Two coupled potential curves

(a) A particle on the line with two internal states has H = −d²/dx² + [[V₁, C], [C, V₂]] (ħ²/2m = 1), with V₁ = 4x² + 2x, V₂ = 4x² + 2 and C = x. Enclose its lowest energy E₀.
(b) As in (a), with V₂ = 4x² + 4.

Bounds are rounded outwards (lower ones down, upper ones up). Gaps and percentages come from the rounded numbers as printed.

(a) Each channel obeys −d²/dx² ≥ W′ − W² with a W of its own. So with Uᵢ = Vᵢ + Wᵢ′ − Wᵢ², H ≥ E if U₁ > E and (U₁ − E)(U₂ − E) ≥ C² everywhere.

Take W₁ = W₂ = 11x/6 + 5/12, and E = 23/16. Then
  U₁ − E = 23x²/36 + 17x/36 + 2/9 = (23/36)(x + 17/46)² + 149/1104
  U₂ − E = 23x²/36 − 55x/36 + 20/9
  (U₁ − E)(U₂ − E) − C² = 529x⁴/1296 − 437x³/648 − 23x²/144 + 115x/162 + 40/81 = (x + 1/2)²[(529/1296)(x − 61/46)² + 31/432] + (1/32)(x + 55/18)² + 97/20736
so E₀ ≥ 23/16 > 1.437.

Upper bound. Put exp(−a(x − bᵢ)²/2) in channel i, with overlap exp(−a(b₁ − b₂)²/4). For a = 2, b₁ = −1/4 and b₂ = 0, the channels' energies are 1 + 1 − 1/4 = 7/4 and 1 + 1 + 2 = 4, and their coupling is −e^(−1/32)/8. So E₀ ≤ 23/8 − √((9/8)² + e^(−1/16)/64) < 1.744.

So 1.437 ≤ E₀ ≤ 1.744, a gap of 16% of the height above the lower adiabatic curve's minimum (1.97). Numerically (uncertified) E₀ ≈ 1.6976. On the same scale the lower bound misses it by 13%, and the upper by 2.4%.

(b) Take W₁ = W₂ = 15x/8 + 1/2, and E = 8/5. Then
  U₁ − E = 31x²/64 + x/8 + 1/40 = (5/32)(x + 2/5)² + 21x²/64
  U₂ − E = 31x²/64 − 15x/8 + 161/40
  (U₁ − E)(U₂ − E) − C² = 961x⁴/4096 − 217x³/256 + 931x²/1280 + 73x/160 + 161/1600 = (961/4096)(x² − 56x/31 − 2/5)² + (153/1024)(x + 20/51)² + 3491/87040
so E₀ ≥ 8/5 = 1.6.

For a = 2, b₁ = −1/4 and b₂ = 1, the channels' energies are 1 + 1 − 1/4 = 7/4 and 1 + 1 + 8 = 10, and their coupling is 3e^(−25/32)/8. So E₀ ≤ 47/8 − √((33/8)² + 9e^(−25/16)/64) < 1.747.

So 1.600 ≤ E₀ ≤ 1.747, a gap of 7.4% of the height above the lower adiabatic curve's minimum (1.98). Numerically (uncertified) E₀ ≈ 1.7115. On the same scale the lower bound misses it by 5.6%, and the upper by 1.8%.